Handy–Bessis bounds for a superconducting island with Josephson energy −15 cos φ − 0.2 cos 2φ − 2 sin 3φ

A superconducting island has H = 4n² + V in units of its charging energy e²/2C, with V = −15 cos φ − 0.2 cos 2φ − 2 sin 3φ. The phase φ has period 2π, and n = −i d/dφ counts Cooper pairs, with no cut-off. V has a local minimum of −16.1 at φ ≈ 0.268; a local maximum of 15.7 at φ ≈ −2.86. Bound the lowest level, E₀.

Bounds, including derived ones, are rounded outwards (lower ones down, upper ones up). Widths come from the printed numbers.

The lowest state has no node, so cₜ = ∫ψ cos tφ dφ and sₜ = ∫ψ sin tφ dφ are the moments of a positive measure. For a test function h, (H − E)h = R with
  R = −4h″ + (−15 cos φ − 0.2 cos 2φ − 2 sin 3φ − E)h.
At E = E₀, ∫Rψ dφ = 0. Taking h = cos tφ and sin tφ gives
  −0.1cₜ₊₂ − 7.5cₜ₊₁ + [4t² − E]cₜ − 7.5cₜ₋₁ − 0.1cₜ₋₂ − sₜ₊₃ + sₜ₋₃ = 0
  cₜ₊₃ − cₜ₋₃ − 0.1sₜ₊₂ − 7.5sₜ₊₁ + [4t² − E]sₜ − 7.5sₜ₋₁ − 0.1sₜ₋₂ = 0
With c₀ = 1, in terms of E, c₁, s₁, c₂, s₂ and c₃,
  s₃ = −0.5E − 7.5c₁ − 0.1c₂
  c₄ = −0.05E − 0.75c₁ − 4.1s₁ + Es₁ + 0.99c₂ + 7.5s₂
  s₄ = −7.5 + 3.9c₁ − Ec₁ − 7.5c₂ − s₂ − 0.1c₃
  c₅ = −0.75 − 3.75E − 54.86c₁ − 0.1Ec₁ + 7.5s₁ − 1.5c₂ − 16.1s₂ + Es₂ − 0.01c₃
  s₅ = −0.1 + 0.005E − 7.425c₁ − 0.59s₁ − 0.1Es₁ + 15.901c₂ − Ec₂ − 0.75s₂ − 7.5c₃

Their Toeplitz matrix must be positive. Where that fails, some h has R > 0, which the integral above forbids at E₀. At E = −11,
  h = 103 + 80 cos φ + 18 sin φ + 40 cos 2φ + cos 3φ + 10 sin 3φ
  h″ = −80 cos φ − 18 sin φ − 160 cos 2φ − 9 cos 3φ − 90 sin 3φ
  R = 519 − 653.1 cos φ + 230.8 sin φ + 433.9 cos 2φ − 290 sin 2φ − 261 cos 3φ + 262.2 sin 3φ + 6.5 cos 4φ − 155 sin 4φ − 0.1 cos 5φ − 41 sin 5φ + 10 cos 6φ − sin 6φ
R is positive, with minimum 5.2 at φ ≈ 0.217. As h > 0 too, the local energy E + R/h exceeds E, and E₀ > −11 (Barta).
At E = −8.7,
  h = −17 − 30 cos φ + 2 sin φ − 10 cos 2φ − sin 2φ − cos 3φ − 2 sin 3φ
  h″ = 30 cos φ − 2 sin φ + 40 cos 2φ + 4 sin 2φ + 9 cos 3φ + 18 sin 3φ
  R = 80.1 − 46.9 cos φ + 43.3 sin φ − 13.1 cos 2φ + 5.3 sin 2φ + 33.3 cos 3φ − 48.1 sin 3φ + 10.5 cos 4φ + 45.1 sin 4φ − 0.9 cos 5φ + 10.2 sin 5φ − 2 cos 6φ + sin 6φ
R is positive, with minimum 1.1 at φ ≈ 0.891. Here h changes sign at φ ≈ −2.14 and 1.69. Kept only where h < 0, so that hR < 0, the test function is a trial state of energy below E, so E₀ < −8.7.
The table has the best bounds found as more moments are used, each with an exactly checked h. Diagonalization guides the search for E. The interval's width is relative to the first excitation energy, E₁ − E₀ ≈ 10.0.

moments up to | matrix size | E₀ | width | seconds
harmonic 4 | 5 | [−14.3, 0.2] | 1.5 | 0.04
harmonic 6 | 7 | [−10.7, −9.0] | 0.17 | 0.05
harmonic 8 | 9 | [−10.003, −9.910] | 0.0093 | 0.08
harmonic 10 | 11 | [−9.9596, −9.9554] | 4.2×10⁻⁴ | 0.1
harmonic 12 | 13 | [−9.95756, −9.95745] | 1.1×10⁻⁵ | 0.2
harmonic 14 | 15 | [−9.9575044, −9.9575023] | 2.1×10⁻⁷ | 0.2

E₀ is concave in the coefficient of cos φ in V, with slope ⟨cos φ⟩. The same method gives E₀ ≥ −10.779924 at −16 and E₀ ≥ −9.141043 at −14. The chords to E₀ ≤ −9.9575023 at −15 put ⟨cos φ⟩ in [0.8164, 0.8225], and diagonalization gives 0.8195.

Let E* be the lowest level for V = −7.5 cos φ − 0.2 cos 2φ − 2 sin 3φ. With test functions h,
  R = −4h″ + (−7.5 cos φ − 0.2 cos 2φ − 2 sin 3φ − E)h
  −0.1cₜ₊₂ − 3.75cₜ₊₁ + [4t² − E]cₜ − 3.75cₜ₋₁ − 0.1cₜ₋₂ − sₜ₊₃ + sₜ₋₃ = 0
  cₜ₊₃ − cₜ₋₃ − 0.1sₜ₊₂ − 3.75sₜ₊₁ + [4t² − E]sₜ − 3.75sₜ₋₁ − 0.1sₜ₋₂ = 0
  s₃ = −0.5E − 3.75c₁ − 0.1c₂
  c₄ = −0.05E − 0.375c₁ − 4.1s₁ + Es₁ + 0.99c₂ + 3.75s₂
  s₄ = −3.75 + 3.9c₁ − Ec₁ − 3.75c₂ − s₂ − 0.1c₃
At E = −5,
  h = 500 + 300 cos φ + 70 sin φ + 100 cos 2φ + cos 3φ + 40 sin 3φ
  h″ = −300 cos φ − 70 sin φ − 400 cos 2φ − 9 cos 3φ − 360 sin 3φ
  R = 1325 − 1455.1 cos φ + 533 sin φ + 801.25 cos 2φ − 712.5 sin 2φ − 364 cos 3φ + 633 sin 3φ + 56.25 cos 4φ − 450 sin 4φ − 0.1 cos 5φ − 104 sin 5φ + 40 cos 6φ − sin 6φ
R is positive, with minimum 100 at φ ≈ 0.332. Also h > 0, so E* > −5.
At E = −3,
  h = −200 − 300 cos φ + 20 sin φ − 70 cos 2φ − 14 sin 2φ − cos 3φ − 20 sin 3φ
  h″ = 300 cos φ − 20 sin φ + 280 cos 2φ + 56 sin 2φ + 9 cos 3φ + 180 sin 3φ
  R = 552 − 293.4 cos φ + 266.5 sin φ − 181.25 cos 2φ + 34 sin 2φ + 253.5 cos 3φ − 329.5 sin 3φ + 30.75 cos 4φ + 376.4 sin 4φ − 13.9 cos 5φ + 72 sin 5φ − 20 cos 6φ + sin 6φ
R is positive, with minimum 3.2 at φ ≈ −0.411. Here h changes sign at φ ≈ −2.38 and 1.97, so E* < −3.
Moments up to harmonic 14 put E* in [−4.0465239, −4.0465220], and E* − E₀ in [5.9109784, 5.9109824].